Ground-state bootstrap of coupled anharmonic modes

On the whole of ℝ³, with ħ = 1, H = ½(p_x² + p_y² + p_z²) + V and
  V = −0.5x² + x⁴ + 0.5y² + 0.5y⁴ + 0.5z² + z⁴ − 0.1xy² + 0.1xyz + yz + 0.5yz².
Bound the ground energy E₀ on both sides.

Bounds, including derived ones, are rounded outwards (lower ones down, upper ones up). Widths, growth factors and percentages come from the printed numbers, and keep two significant digits.

The partial derivatives of V are
  V_x = 4x³ − 0.1y² + 0.1yz − x
  V_y = 2y³ − 0.2xy + 0.1xz + 0.5z² + y + z
  V_z = 4z³ + 0.1xy + yz + y + z
Stationarity, ⟨[H, O]⟩ = 0, gives
  O = xp_x: ⟨p_x²⟩ = 4⟨x⁴⟩ − 0.1⟨xy²⟩ + 0.1⟨xyz⟩ − ⟨x²⟩
  O = yp_y: ⟨p_y²⟩ = 2⟨y⁴⟩ − 0.2⟨xy²⟩ + 0.1⟨xyz⟩ + 0.5⟨yz²⟩ + ⟨y²⟩ + ⟨yz⟩
  O = zp_z: ⟨p_z²⟩ = 4⟨z⁴⟩ + 0.1⟨xyz⟩ + ⟨yz²⟩ + ⟨yz⟩ + ⟨z²⟩
  O = p_x: 4⟨x³⟩ − 0.1⟨y²⟩ + 0.1⟨yz⟩ − ⟨x⟩ = 0
  O = p_y: 2⟨y³⟩ − 0.2⟨xy⟩ + 0.1⟨xz⟩ + 0.5⟨z²⟩ + ⟨y⟩ + ⟨z⟩ = 0
So E₀ = ⟨ε⟩, with ε = 3x⁴ + 1.5y⁴ + 3z⁴ − 0.25xy² + 0.25xyz + 1.25yz² − x² + y² + 2yz + z².

Every state has ⟨O†O⟩ ≥ 0, and the ground state also has ⟨O†[H, O]⟩ ≥ 0, as O cannot lower its energy. For O = ∂_x + W, with a polynomial W, these are ⟨P⟩ ≥ 0 and ⟨N⟩ ≥ 0, where
  P = xV_x + W² − W_x, N = ½V_xx − 2WV_x + 0.5|∇W|², and likewise in the other variables.

From below:
  O = ∂_x + x − 0.1y²: P₁ = 4x⁴ + 0.01y⁴ − 0.3xy² + 0.1xyz − 1
  O = ∂_y + 1.3y + 0.3z − 0.1y² + 0.4z²: P₂ = 2.01y⁴ − 0.08y²z² + 0.16z⁴ − 0.2xy² + 0.1xyz − 0.26y³ − 0.06y²z + 1.54yz² + 0.24z³ + 2.69y² + 1.78yz + 0.09z² + 0.2y − 1.3
  O = ∂_z + 0.4y + 1.5z: P₃ = 4z⁴ + 0.1xyz + yz² + 0.16y² + 2.2yz + 3.25z² − 1.5
  ε − 0.5P₁ − 0.5P₂ − 0.5P₃ = x⁴ + 0.49y⁴ + 0.04y²z² + 0.92z⁴ + 0.1xyz + 0.13y³ + 0.03y²z − 0.02yz² − 0.12z³ − x² − 0.425y² + 0.01yz − 0.67z² − 0.1y + 1.9
This equals 1.34 + vᵀGv, where the positive pivots of G's Gaussian elimination show that it is a sum of squares:
  v = (z², y², xy, x², z, y, 1), G = [0.92, 0.02, 0, 0, −0.06, −0.01, −0.37; 0.02, 0.49, 0, −0.04, 0.015, 0.065, −0.23; 0, 0, 0.08, 0, 0.05, 0, 0; 0, −0.04, 0, 1, 0, 0, −0.5; −0.06, 0.015, 0.05, 0, 0.07, 0.005, 0; −0.01, 0.065, 0, 0, 0.005, 0.035, −0.05; −0.37, −0.23, 0, −0.5, 0, −0.05, 0.56], pivots ≈ 0.92, 0.49, 0.080, 1.0, 0.034, 0.026, 0.017
Hence E₀ ≥ 1.34.

From above:
  O = ∂_x + 2.8x: N₄ = −22.4x⁴ + 0.56xy² − 0.56xyz + 11.6x² + 3.42
  O = ∂_y + 2.2y: N₅ = −8.8y⁴ + 0.88xy² − 0.44xyz − 2.2yz² − 1.4y² − 4.4yz − 0.1x + 2.92
  O = ∂_z + 2.7z: N₆ = −21.6z⁴ − 0.54xyz − 5.4yz² − 5.4yz + 0.6z² + 0.5y + 4.145
  −ε − 0.16N₄ − 0.23N₅ − 0.19N₆ + 0.01V_x − 0.02V_y + 0.01V_z = 0.584x⁴ + 0.524y⁴ + 1.104z⁴ + 0.04x³ − 0.042xy² + 0.0434xyz − 0.04y³ + 0.282yz² + 0.04z³ − 0.856x² + 0.005xy − 0.002xz − 0.679y² + 0.049yz − 1.124z² + 0.013x − 0.105y − 0.01z − 2.00635
This equals −2.9 + vᵀGv:
  v = (z², yz, y², x², z, y, x, 1), G = [1.104, 0, −0.03, 0, 0.02, 0.13, 0, −0.57; 0, 0.06, 0, 0, 0.011, 0.006, 0.0217, 0.016; −0.03, 0, 0.524, 0, −0.006, −0.02, −0.021, −0.35; 0, 0, 0, 0.584, 0, 0, 0.02, −0.44; 0.02, 0.011, −0.006, 0, 0.016, 0.0085, −0.001, −0.005; 0.13, 0.006, −0.02, 0, 0.0085, 0.021, 0.0025, −0.0525; 0, 0.0217, −0.021, 0.02, −0.001, 0.0025, 0.024, 0.0065; −0.57, 0.016, −0.35, −0.44, −0.005, −0.0525, 0.0065, 0.89365], pivots ≈ 1.1, 0.060, 0.52, 0.58, 0.014, 0.0028, 0.012, 0.0066
Hence E₀ ≤ 2.9.

Give weight 1 to x, y and z and weight 2 to each momentum. Both conditions, for all O up to a total weight, and stationarity, for products of two such O, form a semidefinite program in the moments. Its least and greatest ⟨H⟩ bound E₀, and its duals are checked exactly. The width between the bounds is relative to the zero-point energy, E₀ − min V ≈ 2.06.

constraints | free moments | lower | upper | width | seconds
⟨V⟩ with position moments only | 34 | −0.0742 | none | — | 0.02
weight 2, without ⟨O†[H, O]⟩ ≥ 0 | 28 | 1.44 | none | — | 0.04
weight 2 (13 operators) | 46 | 1.44 | 2.83 | 0.67 | 0.07
weight 3 (32 operators) | 134 | 1.9795 | 2.055 | 0.037 | 1
weight 4 (71 operators) | 263 | 1.985732 | 1.9872 | 7.1×10⁻⁴ | 23

Trial states give E₀ ≤ 2.012 (Hartree product) and E₀ ≤ 1.985765 (24 oscillator states a variable). The bootstrap's upper bound passes the first at weight 4.

With constraints left out at weight 3, each bound's distance from the opposite end of the best interval, [1.985732, 1.985765], grows by the factor in brackets:

restriction | lower | upper
no O above weight 2 mixes variables | 1.9785 (×1.2) | 2.063 (×1.1)
no O above weight 2 mixes three variables | 1.9795 (×1.0) | 2.056 (×1.0)
⟨O†O⟩ only without momenta | 0.59 (×220) | 2.75 (×11)
⟨O†[H, O]⟩ ≥ 0 only to weight 2, stationarity kept | 1.44 (×87) | 2.83 (×12)
no O of weight 3 acts on x | 1.71 (×44) | 2.37 (×5.5)

The same constraints bound other means. The further columns are uncertified.

mean of | certified at weight 3 | a loose optimum at weight 2, without ⟨O†[H, O]⟩ ≥ 0 | Hartree product state
x | [−0.013, 0.047] | 0.010 | 0.013
y | [−0.069, −0.048] | −0.061 | −0.054
z | [0.015, 0.036] | 0.031 | 0.015
x² | [0.306, 0.341] | 0.50 | 0.33
y² | [0.310, 0.325] | 0.41 | 0.31
z² | [0.258, 0.272] | 0.36 | 0.26
xy | [−0.014, 0.010] | −0.0039 | −0.00072
yz | [−0.055, −0.042] | −0.10 | −0.00078
xz | [−0.010, 0.013] | 0.0023 | 0.00019

The covariance of x and y is in [−0.015, 0.014], which leaves its sign open. The variance of y is at least 0.305, so the dipole sum rule makes its polarizability at least 4 × 0.305² ≥ 0.372. A Gaussian with variances 0.31, 0.3 and 0.25, centred at (0.01, −0.05, 0.01), gives E₀ ≤ 2.0475, above the best upper bound by 3.0% of the zero-point energy.